Raising a lower bound with dressed operators: 5 electrons in 5 orbitals of VHO⁺ with its V–O bond stretched to 2.25 Å

VHO⁺, bent to 120°, with its V–O bond stretched from 1.59 to 2.25 Å. It lies in the xy plane. We keep 5 electrons in 5 atom-centred combinations of ROHF/def2-SVP orbitals of the doublet, and freeze the other 26. They are 1 = sd(V→O), 2 = p(O→V), 3 = dyz(V), 4 = pz(O), 5 = dxz(V).

Let a_p and b_p remove an up and a down electron from orbital p, and E_pq = a_p†a_q + b_p†b_q. Then H = Σ h_pq E_pq + ½ Σ (pq|rs) (E_pq E_rs − δ_qr E_ps) is defined by these rounded integrals, with h_pq = h_qp and (pq|rs) = (qp|rs) = (rs|pq). Any others are set to zero. That can drop small repulsion integrals. With that and the rounding, this H is only a model of the active space. Energies are in millihartree.
h11 = −2065, h22 = −2392, h33 = −2350, h44 = −2357, h55 = −2391, h12 = −225, h34 = −3, h35 = −14, h45 = 2
(11|11) = 455, (11|22) = 287, (11|33) = 518, (11|44) = 249, (11|55) = 526, (22|22) = 665, (22|33) = 286, (22|44) = 633, (22|55) = 276, (33|33) = 674, (33|44) = 242, (33|55) = 670, (44|44) = 760, (44|55) = 227, (55|55) = 786
(12|12) = 10, (13|13) = 17, (14|14) = 3, (15|15) = 18, (23|23) = 3, (24|24) = 37, (25|25) = 2, (34|34) = 2, (35|35) = 28
(11|12) = 19, (11|34) = 7, (11|35) = 4, (22|12) = 29, (22|34) = 6, (22|45) = −2, (33|12) = 16, (33|34) = 13, (33|35) = 2, (44|12) = 24, (44|34) = 9, (44|45) = −2, (55|12) = 13, (55|34) = 14, (55|35) = 3, (55|45) = 2
(12|34) = −2, (12|35) = 2, (13|14) = −2, (13|23) = 3, (13|24) = −3, (13|25) = 2, (14|24) = 2, (15|23) = −2

E₀ is the lowest energy of this finite-basis H for 5 electrons with total spin 1/2. ⟨H⟩ is linear in the moments γ_pq = ⟨E_pq⟩ and Γ(pq|rs) = ⟨E_pq E_rs⟩ − δ_qr γ_ps, the spin-free one- and two-electron reduced density matrices (RDMs). As H is real, we can take the state to be real, with γ_pq = γ_qp and Γ(pq|rs) = Γ(rs|pq) = Γ(qp|sr). Minimizing ⟨H⟩ over all values of the moments that meet a chosen set of necessary conditions is a semidefinite program, and gives a lower bound (the variational 2-RDM method, or bootstrap).

Our operators are the excitations E_pq, the triplet excitations M_pq = √6 b_p†a_q, the singlet pairs S_pq = b_q a_p + b_p a_q, the triplet pairs T_pq = √6 a_q a_p, the hole pairs S† and T†, and c_p = √2 a_p and c†. The square roots only clear fractions. Averaging a state over all directions of its spin leaves γ and Γ unchanged, so we always do so, for trial states too. Then γ and Γ determine the averages of our operators' products, through ⟨a_p†a_q⟩ = γ_pq/2, ⟨a_p†b_r†b_s a_q⟩ = [2Γ(pq|rs) + Γ(ps|rq)]/6 and ⟨a_p†a_r†a_s a_q⟩ = [Γ(pq|rs) − Γ(ps|rq)]/6, and the same with a and b exchanged.

The N-representability conditions that we impose are:
- Sum rules, two for the number of electrons and one for the total spin: Σ γ_pp = 5, Σ_r Γ(pq|rr) = 4γ_pq and Σ Γ(pq|qp) = −4.
- The square O†O has ⟨O†O⟩ ≥ 0 for every real combination O of the operators in a chosen basis, so that their moment matrix ⟨A†B⟩ is positive semidefinite. It has a block for each type of operator, and the constant 1 counts as type E. Complete blocks give the P (S, T), Q (S†, T†) and G (E, M) conditions.

For a cubic operator O, the three-body terms cancel in the anticommutator {O†, O} = O†O + OO†, which we take as its square. So ⟨{O†, O}⟩ ≥ 0 is one more condition on the same moments (Erdahl). Cubic operators in the basis get blocks of their own, with entries ⟨{A†, B}⟩. The blocks Ec and Ma hold the products E_pq c_r (spin 1/2) and M_pq a_r (spin 3/2), and if complete they give the T2 condition. Sc and Ta hold S_pq c_r (spin 1/2) and T_pq a_r (spin 3/2), and give T1. Not all are independent, as S_pq c_r + S_qr c_p + S_rp c_q = 0.

This H is small enough to diagonalize, so we do that first. To make a trial state, we take the main kets of the exact lowest state, and optimize and round their amplitudes. This trial state, which we don't normalize, gives an upper bound. In its kets, pq creates the singlet pair a_p†b_q† + a_q†b_p†, pp creates a_p†b_p†, and a lone p creates a_p†.
ψ = 100|22 34 5⟩ + 80|12 34 5⟩ + 45|22 35 4⟩ + 34|12 35 4⟩ + 25|11 34 5⟩ − 17|22 33 5⟩ − 16|12 44 5⟩ − 13|11 44 5⟩ + 11|11 35 4⟩ + 11|13 24 5⟩ − 9|22 44 5⟩ − 6|12 33 5⟩ + 5|15 34 2⟩ + 2|24 35 1⟩ − |11 33 5⟩
Its energy is U ≈ −7972.353. The orbitals hold 0.57, 1.43, 0.99, 1.01 and 1.00 electrons. By the gap we mean U minus the lower bound, and by a gain or loss a rise or fall of the lower bound. We also use E₀ to judge our progress and decide when to stop.

We start with every linear and quadratic operator in the basis. The bound is then −7984.56.

The solver's cost grows with the size of the moment matrix, so here we add dressed operators: fixed combinations of up to 4 terms, each of which takes only one row. To find candidates, we take the matrix that each cubic block would have if it were complete, as 1 − θ times its value at the minimizer plus θ times its value in ψ. We search it for small submatrices with a negative eigenvalue, and round the lowest eigenvectors of the most promising. There are three ways to use each: imposing only its own square, adding it to the basis as one operator, so that it can mix with the others in its block, and adding each of its terms separately. Each way includes the one before. At each step we try each candidate as one operator, and keep the one that gains most. Afterwards we compare the three ways for the winner and a random sample of the others. Choices are made before rounding, and ties or very near ties are broken arbitrarily. Gains, losses and computed bounds follow from the rounded gaps, so a very small gain or loss shows as zero. Moments, matrix entries, weights and other diagnostics are each rounded from unrounded values, so they can disagree in the last digits, or show as zero when small. Numbers are computed in floating point unless they are called proved. Proved bounds are rounded outwards, and the windows between them come from the printed numbers. By the minimizer we mean the optimal moments, taken near their analytic centre if they aren't unique.

The dual solution is a certificate: it writes ⟨H⟩ as the bound plus nonnegative terms, such as weighted squares. A term's slack is its value in ψ, so the slacks add up to the gap and show where the bound, or ψ, falls short. In a tight certificate, an operator's square can therefore have a large weight only if the operator nearly annihilates ψ. A certificate's split into squares isn't unique, so squares that we quote in different places can come from different splits. If a square averages to −v at the minimizer, forcing it up to zero should raise the bound by about kv²/2, where k is its stiffness. A new operator often gains more than that, since it allows other squares too. One extra solve gives the stiffness of every square: 1/k = gᵀ(∇²Φ)⁻¹g, where g is the gradient of that average with respect to the independent moments, and Φ = −μ Σ log det is the interior-point solver's barrier, summed over the blocks and scalar inequalities, at the central path's point with μ = gap/200.

Step 1. The gap is 12.21. We try 14 candidates, and show 6.
Slack in each block or other part of the certificate, leaving out any that rounds to zero: E 8.1, M 2.1, S 0.7, S† 0.5, T 0.8.
Terms with most slack, taking at most one from each block: the square of E44 + 0.87 E22 − 0.21 E21 − 2.38 + … with weight 465 has 5.7.
The off-diagonal moments that lower the minimizer's energy most, relative to ψ, are Γ(34|55) = −0.41 (−0.29 in ψ; coefficient 28 in ⟨H⟩, counting every term with this moment), Γ(12|44) = 0.829 (0.860 in ψ; coefficient 48 in ⟨H⟩) and Γ(22|34) = −0.51 (−0.39 in ψ; coefficient 12 in ⟨H⟩).
The minimizer has Γ(45|54) = 0.07 (0.36 in ψ; coefficient 0 in ⟨H⟩), Γ(34|43) = 0.79 (0.56 in ψ; coefficient 2 in ⟨H⟩), γ55 = 1.000, Γ(33|44) = 0.94, Γ(33|55) = 0.97, Γ(35|53) = −0.946 and Γ(44|55) = 1.03. For O = E53c4 − 0.3 E54c3,
⟨{O†, O}⟩ = [2γ55 + Γ(33|44) + 2Γ(35|53) − Γ(44|55)] + 0.09[2γ55 + Γ(33|44) − Γ(33|55) + 2Γ(45|54)] − 0.6[Γ(34|43) − γ55 − Γ(35|53) − Γ(45|54)] = 0.018 + 0.190 − 0.400 = −0.192, against 0.15 in ψ.
θ | O | ⟨{O†, O}⟩ | in ψ | k | kv²/2 | gain from its square | as one operator | as separate terms
0 | E53c4 − 0.3 E54c3 | −0.19 | 0.15 | 15 | 0.27 | 0.26 | 0.26 | 0.70
0 | M33a4 + 0.5 M54a5 + 0.1 M22a4 | −0.20 | 0.17 | 11 | 0.22 | 0.20 | 0.20 | 0.21
0.7 | M11a4 + 0.9 M22a4 + 0.5 M33a4 + 0.3 M54a5 | −0.20 | 0.046 | 35 | 0.70 | 0.64 | 0.64 | 0.85
0.7 | M41a2 + 0.7 M31a2 | −0.072 | 0.0089 | 91 | 0.24 | 0.20 | 0.20 | 0.28
0.7 | S15c2 − 0.7 S25c1 | −0.19 | 0.012 | 33 | 0.60 | 0.47 | 0.47 | 0.53
0 | T12a4 − 0.9 T12a3 | −0.10 | 0.012 | 53 | 0.27 | 0.25 | 0.25 | 0.32
We keep M11a4 + 0.9 M22a4 + 0.5 M33a4 + 0.3 M54a5. To see why M11a4 and M22a4 go together, note that (M11a4)†|12 34 5⟩ = −(M22a4)†|12 34 5⟩ and (M11a4)†|13 24 5⟩ = (M22a4)†|12 34 5⟩. In ψ, |12 34 5⟩ and |13 24 5⟩ have amplitudes 80 and 11, so they cancel in the adjoint of M11a4 + 0.86 M22a4. Its square averages to 0.015 in ψ, against 1.2 for M11a4 alone.

Step 2. The gap is 11.57. We try 14 candidates, and show 5.
The minimizer has Γ(45|54) = 0.11 (0.36 in ψ; coefficient 0 in ⟨H⟩), Γ(34|43) = 0.75 (0.56 in ψ; coefficient 2 in ⟨H⟩), γ55 = 1.000, Γ(33|44) = 0.96, Γ(33|55) = 0.98, Γ(35|53) = −0.957 and Γ(44|55) = 1.03. For O = E53c4 − 0.3 E54c3,
⟨{O†, O}⟩ = [2γ55 + Γ(33|44) + 2Γ(35|53) − Γ(44|55)] + 0.09[2γ55 + Γ(33|44) − Γ(33|55) + 2Γ(45|54)] − 0.6[Γ(34|43) − γ55 − Γ(35|53) − Γ(45|54)] = 0.016 + 0.198 − 0.358 = −0.144, against 0.15 in ψ.
θ | O | ⟨{O†, O}⟩ | in ψ | k | kv²/2 | gain from its square | as one operator | as separate terms
0 | E53c4 − 0.3 E54c3 | −0.14 | 0.15 | 11 | 0.11 | 0.08 | 0.08 | 0.36
0 | M33a4 + 0.5 M54a5 | −0.11 | 0.18 | 8.7 | 0.05 | 0.04 | 0.07 | 0.10
0 | S22c1 − 0.7 S11c2 | −0.074 | 0 | 140 | 0.38 | 0.25 | 0.25 | 0.25
0 | S44c1 + 0.8 S44c2 − 0.7 S23c4 − 0.6 S33c1 | −0.24 | 0.23 | 26 | 0.75 | 0.73 | 0.73 | 0.76
0 | T12a4 − 0.6 T12a3 | −0.026 | 0.0077 | 130 | 0.04 | 0.07 | 0.07 | 0.08
We keep S44c1 + 0.8 S44c2 − 0.7 S23c4 − 0.6 S33c1. Note that (S44c1)†|22 33 5⟩ = −2 (S23c4)†|12 34 5⟩. These kets have amplitudes −17 and 80 in ψ, so they cancel in the adjoint of S44c1 − 0.42 S23c4. Its square averages to 0.042 in ψ, against 0.18 for S44c1 alone.

Step 3. The gap is 10.84. We try 13 candidates, and show 5.
The minimizer has Γ(22|22) = 0.85 (0.93 in ψ) and γ11 = 0.594 (0.568 in ψ). For A = S22c1 and B = S23c4,
⟨{A†, A}⟩ = 8 − 4γ11 − 8γ22 + 4Γ(11|22) + 4Γ(22|22) = −0.019
⟨{A†, B}⟩ = 2Γ(14|23) = −0.10, ⟨{B†, B}⟩ = 4 − 2γ22 − 2γ33 − 2γ44 + 2Γ(22|33) + Γ(22|44) + 2Γ(23|32) + Γ(33|44) = 1.23
So O = A + 0.1B has ⟨{O†, O}⟩ = −0.027, against 0.012 in ψ.
θ | O | ⟨{O†, O}⟩ | in ψ | k | kv²/2 | gain from its square | as one operator | as separate terms
0 | E51c2 − 0.5 E52c1 | −0.079 | 0.029 | 45 | 0.14 | 0.07 | 0.07 | 0.07
0.7 | E31c2 − 0.8 E42c1 − 0.7 E32c1 + 0.4 E41c2 | −0.10 | 0.012 | 32 | 0.16 | 0.16 | 0.16 | 0.20
0.7 | S22c1 − 0.7 S11c2 − 0.1 S33c2 | −0.11 | 0.002 | 150 | 0.91 | 0.47 | 0.48 | 0.98
0 | S22c1 + 0.1 S23c4 | −0.027 | 0.012 | 690 | 0.25 | 0.24 | 0.28 | 0.34
0.7 | T12a4 − 0.6 T12a3 | −0.052 | 0.0077 | 120 | 0.16 | 0.20 | 0.20 | 0.21
We keep S22c1 − 0.7 S11c2 − 0.1 S33c2.

Step 4. The gap is 10.36. We try 15 candidates, and show 5.
The minimizer has Γ(34|55) = −0.38 (−0.29 in ψ; coefficient 28 in ⟨H⟩). For A = S55c3 and B = S55c4,
⟨{A†, A}⟩ = 8 − 4γ33 − 8γ55 + 4Γ(33|55) + 4Γ(55|55) = 0.00
⟨{A†, B}⟩ = −4γ34 + 4Γ(34|55) = −0.08, ⟨{B†, B}⟩ = 8 − 4γ44 − 8γ55 + 4Γ(44|55) + 4Γ(55|55) = 0.01
So O = A + 0.9B has ⟨{O†, O}⟩ = −0.14, against 0 in ψ.
θ | O | ⟨{O†, O}⟩ | in ψ | k | kv²/2 | gain from its square | as one operator | as separate terms
0 | S55c3 + 0.9 S55c4 | −0.14 | 0 | 6.7 | 0.07 | 0.10 | 0.10 | 0.10
0.7 | S13c2 + 0.8 S24c1 − 0.6 S23c1 − 0.5 S14c2 | −0.15 | 0.009 | 31 | 0.35 | 0.35 | 0.35 | 0.47
0 | S44c1 + 0.9 S44c2 + 0.5 S34c2 | −0.11 | 0.12 | 71 | 0.43 | 0.42 | 0.55 | 0.67
0 | S44c1 + 0.9 S44c2 + 0.7 S22c1 + 0.5 S34c2 | −0.16 | 0.12 | 29 | 0.37 | 0.29 | 0.42 | 0.76
0 | T12a4 − 0.5 T12a3 | −0.050 | 0.0067 | 170 | 0.21 | 0.23 | 0.23 | 0.27
We keep S44c1 + 0.9 S44c2 + 0.5 S34c2.

Step 5. The gap is 9.81. We try 12 candidates, and show 4.
The minimizer has Γ(34|43) = 0.79 (0.56 in ψ; coefficient 2 in ⟨H⟩). For A = M33a4, B = M54a5 and C = M11a4,
⟨{A†, A}⟩ = 3γ33 − 3Γ(33|33) − Γ(33|44) − 2Γ(34|43) = 0.30
⟨{A†, B}⟩ = Γ(33|55) + 2Γ(35|53) = −0.92, ⟨{B†, B}⟩ = 3γ55 − Γ(44|55) − 2Γ(45|54) − 3Γ(55|55) = 1.93
⟨{A†, C}⟩ = −Γ(11|33) − 2Γ(13|31) = 0.26, ⟨{B†, C}⟩ = Γ(11|55) + 2Γ(15|51) = −0.31, ⟨{C†, C}⟩ = 3γ11 − 3Γ(11|11) − Γ(11|44) − 2Γ(14|41) = 1.30
So O = A + 0.4B − 0.1C has ⟨{O†, O}⟩ = −0.14, against 0.24 in ψ.
θ | O | ⟨{O†, O}⟩ | in ψ | k | kv²/2 | gain from its square | as one operator | as separate terms
0 | M33a4 + 0.4 M54a5 − 0.1 M11a4 | −0.14 | 0.24 | 5.8 | 0.06 | 0.04 | 0.10 | 0.23
0.7 | M22a5 + 0.9 M11a5 + 0.6 M44a5 + 0.37 M33a5 | −0.13 | 0.019 | 41 | 0.35 | 0.27 | 0.27 | 0.91
0.7 | S35c4 − 0.1 S45c3 | −0.10 | 0.005 | 100 | 0.50 | 0.32 | 0.32 | 0.39
0 | T12a4 − 0.6 T12a3 | −0.055 | 0.0077 | 140 | 0.21 | 0.13 | 0.13 | 0.16
We keep S35c4 − 0.1 S45c3.

Step 6. The gap is 9.49. We try 14 candidates, and show 5.
The minimizer has γ34 = −0.33 (−0.29 in ψ; coefficient −6 in ⟨H⟩) and γ11 = 0.599 (0.568 in ψ). For A = T12a4, B = T12a3 and C = T34a5,
⟨{A†, A}⟩ = 6 − 3γ11 − 3γ22 − 3γ44 + Γ(11|22) + Γ(11|44) − Γ(12|21) − Γ(14|41) + Γ(22|44) − Γ(24|42) = −0.028
⟨{A†, B}⟩ = −3γ34 + Γ(11|34) − Γ(13|41) + Γ(22|34) − Γ(23|42) = 0.031, ⟨{B†, B}⟩ = 6 − 3γ11 − 3γ22 − 3γ33 + Γ(11|22) + Γ(11|33) − Γ(12|21) − Γ(13|31) + Γ(22|33) − Γ(23|32) = 0.02
⟨{A†, C}⟩ = −Γ(13|25) + Γ(15|23) = 0.02, ⟨{B†, C}⟩ = Γ(14|25) − Γ(15|24) = 0.00, ⟨{C†, C}⟩ = 6 − 3γ33 − 3γ44 − 3γ55 + Γ(33|44) + Γ(33|55) − Γ(34|43) − Γ(35|53) + Γ(44|55) − Γ(45|54) = 0.02
So O = A − 0.4B − 0.2C has ⟨{O†, O}⟩ = −0.057, against 0.0068 in ψ.
θ | O | ⟨{O†, O}⟩ | in ψ | k | kv²/2 | gain from its square | as one operator | as separate terms
0.7 | M41a2 + 0.7 M31a2 | −0.042 | 0.0089 | 61 | 0.05 | 0.08 | 0.10 | 0.10
0.7 | M41a2 + 0.7 M31a2 − 0.2 M51a2 | −0.048 | 0.0095 | 54 | 0.06 | 0.08 | 0.10 | 0.11
0 | S55c3 + S55c4 | −0.20 | 0 | 5.1 | 0.10 | 0.17 | 0.19 | 0.20
0 | S15c2 − 0.5 S25c1 | −0.10 | 0.029 | 67 | 0.34 | 0.28 | 0.32 | 0.35
0 | T12a4 − 0.4 T12a3 − 0.2 T34a5 | −0.057 | 0.0068 | 270 | 0.44 | 0.36 | 0.36 | 0.60
We keep T12a4 − 0.4 T12a3 − 0.2 T34a5.

Step 7. The gap is 9.13. We try 10 candidates, and show 5.
Slack by part: E 5.4, M 0.7, S 0.6, S† 0.8, T 0.2, Ma 0.1, Sc 1.2, Ta 0.1.
Terms with most slack: the square of E22 + 0.96 E44 − 0.33 E21 − 2.44 + … with weight 375 has 4.1; the square of S44c1 + 0.88 S44c2 + 0.42 S34c2 − 0.11 S23c4 + … with weight 10 has 1.2.
Off the diagonal, the energy is lowered most by Γ(34|55) = −0.34 (−0.29 in ψ; coefficient 28 in ⟨H⟩), Γ(15|51) = −0.46 (−0.38 in ψ; coefficient 18 in ⟨H⟩), Γ(11|34) = −0.25 (−0.18 in ψ; coefficient 14 in ⟨H⟩) and Γ(12|22) = 0.654 (0.669 in ψ; coefficient 58 in ⟨H⟩).
The minimizer has Γ(15|51) = −0.458 (−0.38 in ψ; coefficient 18 in ⟨H⟩), γ55 = 0.998, Γ(11|22) = 0.53, Γ(11|55) = 0.60, Γ(12|21) = 0.53, Γ(22|55) = 1.40 and Γ(25|52) = −0.549. For O = E51c2 − 0.6 E52c1,
⟨{O†, O}⟩ = [2γ55 + Γ(11|22) + 2Γ(15|51) − Γ(22|55)] + 0.36[2γ55 + Γ(11|22) − Γ(11|55) + 2Γ(25|52)] − 1.2[Γ(12|21) − γ55 − Γ(15|51) − Γ(25|52)] = 0.210 + 0.298 − 0.647 = −0.139, against 0.013 in ψ.
θ | O | ⟨{O†, O}⟩ | in ψ | k | kv²/2 | gain from its square | as one operator | as separate terms
0 | E51c2 − 0.6 E52c1 | −0.14 | 0.013 | 57 | 0.56 | 0.41 | 0.41 | 0.43
0 | M44a5 + 0.6 M33a5 + 0.6 M34a5 + 0.6 M43a5 | −0.17 | 0.091 | 2.6 | 0.04 | 0.07 | 0.09 | 0.10
0 | M44a5 + 0.5 M33a5 + 0.4 M43a5 | −0.056 | 0.075 | 11 | 0.02 | 0.03 | 0.03 | 0.04
0 | S15c2 − 0.6 S25c1 | −0.13 | 0.013 | 56 | 0.47 | 0.41 | 0.49 | 0.50
0.7 | T12a4 + 0.2 T12a3 − 0.1 T12a5 | −0.020 | 0.0050 | 300 | 0.06 | 0.09 | 0.12 | 0.36
We keep S15c2 − 0.6 S25c1. Note that S15c2|12 34 5⟩ = S25c1|12 34 5⟩ and S15c2|15 34 2⟩ = −2 S25c1|12 34 5⟩. In ψ, |12 34 5⟩ and |15 34 2⟩ have amplitudes 80 and 5, so they cancel in S15c2 − 0.88 S25c1. Its square averages to 0.044 in ψ, against 0.32 for S15c2 alone.

Step 8. The gap is 8.64. We try 13 candidates, and show 5.
The minimizer has Γ(13|31) = −0.397 (−0.377 in ψ; coefficient 17 in ⟨H⟩) and γ33 = 0.973 (0.988 in ψ). For A = E31c2, B = E32c1 and C = E42c2,
⟨{A†, A}⟩ = 2γ33 + Γ(11|22) + 2Γ(13|31) − Γ(22|33) = 0.273
⟨{A†, B}⟩ = −γ33 + Γ(12|21) − Γ(13|31) − Γ(23|32) = 0.521, ⟨{B†, B}⟩ = 2γ33 + Γ(11|22) − Γ(11|33) + 2Γ(23|32) = 0.79
⟨{A†, C}⟩ = Γ(13|42) = 0.21, ⟨{B†, C}⟩ = −Γ(12|43) − Γ(13|42) = 0.23, ⟨{C†, C}⟩ = γ44 + Γ(22|22) − Γ(22|44) = 0.50
So O = A − 0.6B − 0.1C has ⟨{O†, O}⟩ = −0.077, against 0.0066 in ψ.
θ | O | ⟨{O†, O}⟩ | in ψ | k | kv²/2 | gain from its square | as one operator | as separate terms
0 | E31c2 − 0.6 E32c1 − 0.1 E42c2 | −0.077 | 0.0066 | 92 | 0.27 | 0.29 | 0.29 | 0.29
0.7 | E31c2 − 0.6 E32c1 − 0.1 E41c1 − 0.1 E41c2 | −0.085 | 0.0065 | 91 | 0.33 | 0.31 | 0.31 | 0.31
0 | M22a5 + 0.6 M11a5 + 0.3 M12a5 + 0.3 M21a5 | −0.13 | 0.050 | 25 | 0.21 | 0.19 | 0.20 | 0.31
0.7 | M41a2 − 0.4 M31a2 | −0.037 | 0.0059 | 100 | 0.07 | 0.07 | 0.07 | 0.08
0.7 | T12a4 + 0.4 T12a3 − 0.4 T12a5 | −0.056 | 0.0083 | 59 | 0.09 | 0.07 | 0.09 | 0.37
We keep E31c2 − 0.6 E32c1 − 0.1 E41c1 − 0.1 E41c2. Note that E31c2|12 34 5⟩ = E32c1|12 34 5⟩ and E31c2|13 24 5⟩ = −2 E32c1|12 34 5⟩. In ψ, |12 34 5⟩ and |13 24 5⟩ have amplitudes 80 and 11, so they cancel in E31c2 − 0.72 E32c1. Its square averages to 0.015 in ψ, against 0.29 for E31c2 alone.

Step 9. The gap is 8.33. We try 16 candidates, and show 5.
The minimizer has Γ(25|52) = −0.54 (−0.61 in ψ; coefficient 2 in ⟨H⟩) and Γ(12|21) = 0.52 (0.48 in ψ; coefficient 10 in ⟨H⟩). For A = M22a5 and B = M11a5,
⟨{A†, A}⟩ = 3γ22 − 3Γ(22|22) − Γ(22|55) − 2Γ(25|52) = 1.24
⟨{A†, B}⟩ = −Γ(11|22) − 2Γ(12|21) = −1.564, ⟨{B†, B}⟩ = 3γ11 − 3Γ(11|11) − Γ(11|55) − 2Γ(15|51) = 1.85
So O = A + 0.8B has ⟨{O†, O}⟩ = −0.078, against 0.054 in ψ.
θ | O | ⟨{O†, O}⟩ | in ψ | k | kv²/2 | gain from its square | as one operator | as separate terms
0.7 | E42c1 − 0.6 E41c2 − 0.4 E51c2 + 0.27 E52c1 | −0.027 | 0.0050 | 24 | 0.01 | 0.01 | 0.02 | 0.03
0.7 | E25c5 + 0.6 E15c5 | −0.0082 | 0 | 460 | 0.02 | 0.03 | 0.03 | 0.03
0 | M22a5 + 0.8 M11a5 | −0.078 | 0.054 | 35 | 0.11 | 0.13 | 0.13 | 0.14
0.7 | S33c4 + 0.8 S44c3 + 0.5 S55c4 − 0.2 S44c5 | −0.12 | 0.005 | 5.3 | 0.04 | 0.06 | 0.08 | 0.20
0 | T12a3 + 0.8 T12a5 − 0.4 T34a5 | −0.086 | 0.022 | 30 | 0.11 | 0.05 | 0.07 | 0.21
We keep M22a5 + 0.8 M11a5. Note that M22a5|12 34 5⟩ = −M11a5|12 34 5⟩ and M22a5|15 34 2⟩ = M11a5|12 34 5⟩. In ψ, |12 34 5⟩ and |15 34 2⟩ have amplitudes 80 and 5, so they cancel in M22a5 + 0.94 M11a5. Its square averages to 0.058 in ψ, against 1.3 for M22a5 alone.

Step 10. The gap is 8.20. We try 19 candidates, and show 5.
The minimizer has Γ(15|51) = −0.41 (−0.38 in ψ; coefficient 18 in ⟨H⟩). For A = E51c2, B = E51c1, C = E52c2 and D = E52c1,
⟨{A†, A}⟩ = 2γ55 + Γ(11|22) + 2Γ(15|51) − Γ(22|55) = 0.283
⟨{A†, B}⟩ = Γ(11|12) − Γ(12|55) − Γ(15|52) = −0.208, ⟨{B†, B}⟩ = γ55 + Γ(11|11) − Γ(11|55) = 0.47
⟨{A†, C}⟩ = Γ(12|22) + Γ(15|52) = 0.195, ⟨{B†, C}⟩ = Γ(12|12) = 0.204, ⟨{C†, C}⟩ = γ55 + Γ(22|22) − Γ(22|55) = 0.47
⟨{A†, D}⟩ = −γ55 + Γ(12|21) − Γ(15|51) − Γ(25|52) = 0.485, ⟨{B†, D}⟩ = Γ(11|12) + Γ(15|52) = −0.29, ⟨{C†, D}⟩ = Γ(12|22) − Γ(12|55) − Γ(15|52) = 0.28, ⟨{D†, D}⟩ = 2γ55 + Γ(11|22) − Γ(11|55) + 2Γ(25|52) = 0.82
So O = A + 0.4B − 0.4C − 0.3D has ⟨{O†, O}⟩ = −0.035, against 0.015 in ψ.
θ | O | ⟨{O†, O}⟩ | in ψ | k | kv²/2 | gain from its square | as one operator | as separate terms
0 | E51c2 + 0.4 E51c1 − 0.4 E52c2 − 0.3 E52c1 | −0.035 | 0.015 | 77 | 0.05 | 0.03 | 0.03 | 0.06
0 | M31a2 − 0.2 M34a5 − 0.1 M21a4 − 0.05 M12a4 | −0.015 | 0.026 | 110 | 0.01 | 0.02 | 0.04 | 0.06
0.7 | M22a5 + 0.93 M11a5 + 0.9 M44a5 + 0.5 M33a5 | −0.032 | 0.0069 | 140 | 0.07 | 0.08 | 0.13 | 0.13
0 | S55c4 − 0.3 S44c5 + 0.1 S22c5 + 0.1 S45c3 | −0.065 | 0.054 | 10 | 0.02 | 0.02 | 0.08 | 0.19
0 | S33c2 − 0.6 S44c2 + 0.3 S34c1 | −0.056 | 0.062 | 39 | 0.06 | 0.07 | 0.33 | 0.60
We keep S33c2 − 0.6 S44c2 + 0.3 S34c1.

Step 11. The gap is 7.87. We try 17 candidates, and show 6.
The minimizer has γ34 = −0.309 (−0.286 in ψ; coefficient −6 in ⟨H⟩) and γ45 = 0.04 (0.00 in ψ; coefficient 4 in ⟨H⟩). For A = S55c4, B = S55c3, C = S44c5 and D = S22c5,
⟨{A†, A}⟩ = 8 − 4γ44 − 8γ55 + 4Γ(44|55) + 4Γ(55|55) = 0.00
⟨{A†, B}⟩ = −4γ34 + 4Γ(34|55) = 0.09, ⟨{B†, B}⟩ = 8 − 4γ33 − 8γ55 + 4Γ(33|55) + 4Γ(55|55) = 0.00
⟨{A†, C}⟩ = 4γ45 − 4Γ(44|45) − 4Γ(45|55) = 0.11, ⟨{B†, C}⟩ = −4Γ(34|54) = 0.01, ⟨{C†, C}⟩ = 8 − 8γ44 − 4γ55 + 4Γ(44|44) + 4Γ(44|55) = 0.21
⟨{A†, D}⟩ = −4Γ(24|25) = −0.24, ⟨{B†, D}⟩ = −4Γ(23|25) = −0.01, ⟨{C†, D}⟩ = 4Γ(24|24) = −0.03, ⟨{D†, D}⟩ = 8 − 8γ22 − 4γ55 + 4Γ(22|22) + 4Γ(22|55) = 1.91
So O = A − 0.7B − 0.3C + 0.1D has ⟨{O†, O}⟩ = −0.19, against 0.032 in ψ.
θ | O | ⟨{O†, O}⟩ | in ψ | k | kv²/2 | gain from its square | as one operator | as separate terms
0.7 | E25c5 + 0.1 E35c1 + 0.01 E45c1 | −0.0049 | 0.00071 | 1500 | 0.02 | 0.02 | 0.02 | 0.03
0 | E45c5 + 0.9 E35c5 | −0.030 | 0 | 180 | 0.08 | 0.13 | 0.14 | 0.14
0 | S55c4 − 0.7 S55c3 − 0.3 S44c5 + 0.1 S22c5 | −0.19 | 0.032 | 8.0 | 0.14 | 0.14 | 0.15 | 0.38
0.7 | S55c3 − S55c4 + 0.6 S33c4 − 0.6 S44c3 | −0.29 | 0 | 2.9 | 0.12 | 0.23 | 0.23 | 0.39
0 | S55c4 − 0.8 S55c3 − 0.3 S44c5 | −0.18 | 0.012 | 8.1 | 0.13 | 0.15 | 0.16 | 0.34
0 | T12a4 − 0.6 T12a5 − 0.5 T12a3 + 0.5 T34a5 | −0.066 | 0.018 | 22 | 0.05 | 0.02 | 0.04 | 0.13
We keep S55c3 − S55c4 + 0.6 S33c4 − 0.6 S44c3.

Step 12. The gap is 7.64. We try 15 candidates, and show 5.
The minimizer has Γ(33|45) = 0.06 (0.00 in ψ; coefficient 0 in ⟨H⟩) and γ44 = 1.031 (1.012 in ψ). For A = S33c4, B = S55c4, C = S33c5 and D = S44c3,
⟨{A†, A}⟩ = 8 − 8γ33 − 4γ44 + 4Γ(33|33) + 4Γ(33|44) = 0.01
⟨{A†, B}⟩ = 4Γ(35|35) = 0.002, ⟨{B†, B}⟩ = 8 − 4γ44 − 8γ55 + 4Γ(44|55) + 4Γ(55|55) = 0.01
⟨{A†, C}⟩ = −4γ45 + 4Γ(33|45) = 0.10, ⟨{B†, C}⟩ = −4Γ(34|35) = 0.07, ⟨{C†, C}⟩ = 8 − 8γ33 − 4γ55 + 4Γ(33|33) + 4Γ(33|55) = 0.16
⟨{A†, D}⟩ = 4γ34 − 4Γ(33|34) − 4Γ(34|44) = 0.06, ⟨{B†, D}⟩ = −4Γ(35|45) = 0.03, ⟨{C†, D}⟩ = −4Γ(34|54) = 0.01, ⟨{D†, D}⟩ = 8 − 4γ33 − 8γ44 + 4Γ(33|44) + 4Γ(44|44) = 0.05
So O = A + 0.7B − 0.6C − 0.6D has ⟨{O†, O}⟩ = −0.18, against 0.049 in ψ.
θ | O | ⟨{O†, O}⟩ | in ψ | k | kv²/2 | gain from its square | as one operator | as separate terms
0 | M51a2 − 0.6 M31a2 + 0.1 M21a4 − 0.1 M22a4 | −0.031 | 0.066 | 32 | 0.02 | 0.02 | 0.03 | 0.06
0 | M51a2 − 0.5 M31a2 + 0.1 M21a4 | −0.026 | 0.032 | 54 | 0.02 | 0.02 | 0.04 | 0.06
0 | S33c4 + 0.7 S55c4 − 0.6 S33c5 − 0.6 S44c3 | −0.18 | 0.049 | 2.4 | 0.04 | 0.03 | 0.05 | 0.24
0 | S35c2 + 0.9 S55c1 − 0.7 S35c1 + 0.2 S45c1 | −0.10 | 0.017 | 14 | 0.07 | 0.07 | 0.09 | 0.18
0.7 | T12a4 − 0.4 T12a3 + 0.3 T34a5 | −0.033 | 0.0079 | 190 | 0.10 | 0.11 | 0.15 | 0.15
We keep T12a4 − 0.4 T12a3 + 0.3 T34a5.

Step 13. The gap is 7.49. We try 12 candidates, and show 6.
The minimizer has γ44 = 1.032 (1.012 in ψ) and Γ(22|45) = 0.06 (0.00 in ψ; coefficient −4 in ⟨H⟩). For A = T12a4 and B = T12a5,
⟨{A†, A}⟩ = 6 − 3γ11 − 3γ22 − 3γ44 + Γ(11|22) + Γ(11|44) − Γ(12|21) − Γ(14|41) + Γ(22|44) − Γ(24|42) = −0.0013
⟨{A†, B}⟩ = −3γ45 + Γ(11|45) − Γ(14|51) + Γ(22|45) − Γ(24|52) = 0.0042, ⟨{B†, B}⟩ = 6 − 3γ11 − 3γ22 − 3γ55 + Γ(11|22) + Γ(11|55) − Γ(12|21) − Γ(15|51) + Γ(22|55) − Γ(25|52) = 0.013
So O = A − 0.3B has ⟨{O†, O}⟩ = −0.0027, against 0.0058 in ψ.
θ | O | ⟨{O†, O}⟩ | in ψ | k | kv²/2 | gain from its square | as one operator | as separate terms
0 | E35c5 + 0.6 E35c4 + 0.6 E45c5 − 0.1 E12c5 | −0.030 | 0.014 | 52 | 0.02 | 0.02 | 0.02 | 0.05
0.7 | E35c5 − 0.8 E55c4 + 0.4 E11c4 + 0.4 E22c4 | −0.016 | 0 | 81 | 0.01 | 0.01 | 0.01 | 0.01
0 | M51a2 − 0.6 M31a2 − 0.3 M53a4 + 0.1 M21a4 | −0.046 | 0.035 | 39 | 0.04 | 0.01 | 0.01 | 0.01
0 | S55c4 + 0.9 S33c4 − 0.8 S55c3 − 0.6 S33c5 | −0.23 | 0.049 | 1.6 | 0.04 | 0.02 | 0.03 | 0.14
0.7 | S55c3 − 0.8 S55c4 − 0.7 S33c4 + 0.5 S44c3 | −0.16 | 0 | 4.6 | 0.06 | 0.05 | 0.05 | 0.09
0 | T12a4 − 0.3 T12a5 | −0.0027 | 0.0058 | 110 | <0.01 | 0.00 | 0.00 | 0.00
We keep S55c3 − 0.8 S55c4 − 0.7 S33c4 + 0.5 S44c3.

Step 14. The gap is 7.44. We try 12 candidates, and show 5.
The minimizer has Γ(22|44) = 1.408 (1.433 in ψ) and γ44 = 1.030 (1.012 in ψ). For A = S24c1 and B = S14c2,
⟨{A†, A}⟩ = 4 − 2γ11 − 2γ22 − 2γ44 + Γ(11|22) + Γ(11|44) + 2Γ(22|44) + 2Γ(24|42) = 0.278
⟨{A†, B}⟩ = −2 + γ11 + γ22 + γ44 − Γ(11|44) + Γ(12|21) − Γ(14|41) − Γ(22|44) − Γ(24|42) = 0.489, ⟨{B†, B}⟩ = 4 − 2γ11 − 2γ22 − 2γ44 + Γ(11|22) + 2Γ(11|44) + 2Γ(14|41) + Γ(22|44) = 0.79
So O = A − 0.6B has ⟨{O†, O}⟩ = −0.024, against 0.0032 in ψ.
θ | O | ⟨{O†, O}⟩ | in ψ | k | kv²/2 | gain from its square | as one operator | as separate terms
0.7 | E31c2 + 0.9 E51c2 − 0.63 E32c1 − 0.6 E52c1 | −0.052 | 0.016 | 7.2 | 0.01 | 0.00 | 0.00 | 0.01
0 | S24c1 − 0.6 S14c2 | −0.024 | 0.0032 | 200 | 0.06 | 0.05 | 0.06 | 0.06
0 | S33c4 − 0.5 S33c5 − 0.1 S45c3 | −0.10 | 0.053 | 4.5 | 0.02 | 0.02 | 0.04 | 0.05
0 | S33c4 − 0.5 S33c5 | −0.058 | 0.034 | 5.9 | 0.01 | 0.01 | 0.04 | 0.04
0.7 | S55c3 − 0.9 S35c4 + 0.06 S45c3 | −0.053 | 0.0008 | 23 | 0.03 | 0.02 | 0.03 | 0.05
We keep S24c1 − 0.6 S14c2.

With 14 dressed operators, the bound is −7979.73 and the gap is 7.38. We stop here to keep the program small. The operators' squares alone would leave a gap of 8.23, and their separate terms (32 operators) would leave 6.83.
For comparison, a greedy search with up to 14 plain operators, which also adds many operators at once and prunes them, picks these, with the gap after each: S34c5 and S35c4 → 11.46; S34c2, S44c1 and S44c2 → 10.28; S33c2 → 9.84; S11c2, S15c2, S22c1 and S25c1 → 8.46; T12a3 and T12a4 → 7.78. It takes two more steps, to a gap of 7.62 with 14 operators added in all, but we undo them because they gain less per operator than this search's threshold for a last step, about 1.4% of the gap. For the dressed operators the threshold was 0.5%, so the comparison isn't on equal terms.

Completing every cubic block would leave a gap of 3.26.

The sum-of-squares certificate for the conditions that we chose, rounded to rational numbers and verified in exact arithmetic, proves E₀ ≥ −7979.74. These are some of its main squares:
weight | operator | slack
390 | E22 + 0.94 E44 − 0.31 E21 − 2.5 + … | 3.6
50 | S44† − 0.21 S34† + 0.2 S22† + 0.2 S33† + … | 0.2
36 | S24† + 0.41 S14† − 0.19 S13† − 0.17 S23† + … | 0.5
32 | E11 + 0.7 E33 + 0.53 E21 − 1.63 + … | 0.2
31 | M21 − 0.48 M22 − 0.36 M12 + 0.33 M11 + … | 0.6
14 | E41 − 0.8 E42 − 0.4 E23 − 0.37 E31 + … | 0.4
The operator E22 − 1.6 E21 takes an electron from the antibonding combination of p(O→V) and sd(V→O), φ2 − 1.6φ1 (where φ_p is orbital p), which holds only 0.05 electrons. So its square averages to only 0.19 in ψ, against 2.4 for E22 alone.

With the trial state, we have proved −7979.74 ≤ E₀ ≤ −7972.35, a window of 7.39. Our earlier diagonalization gave E₀ ≈ −7972.65, so the lower bound is off by 7.09 and the upper by 0.30.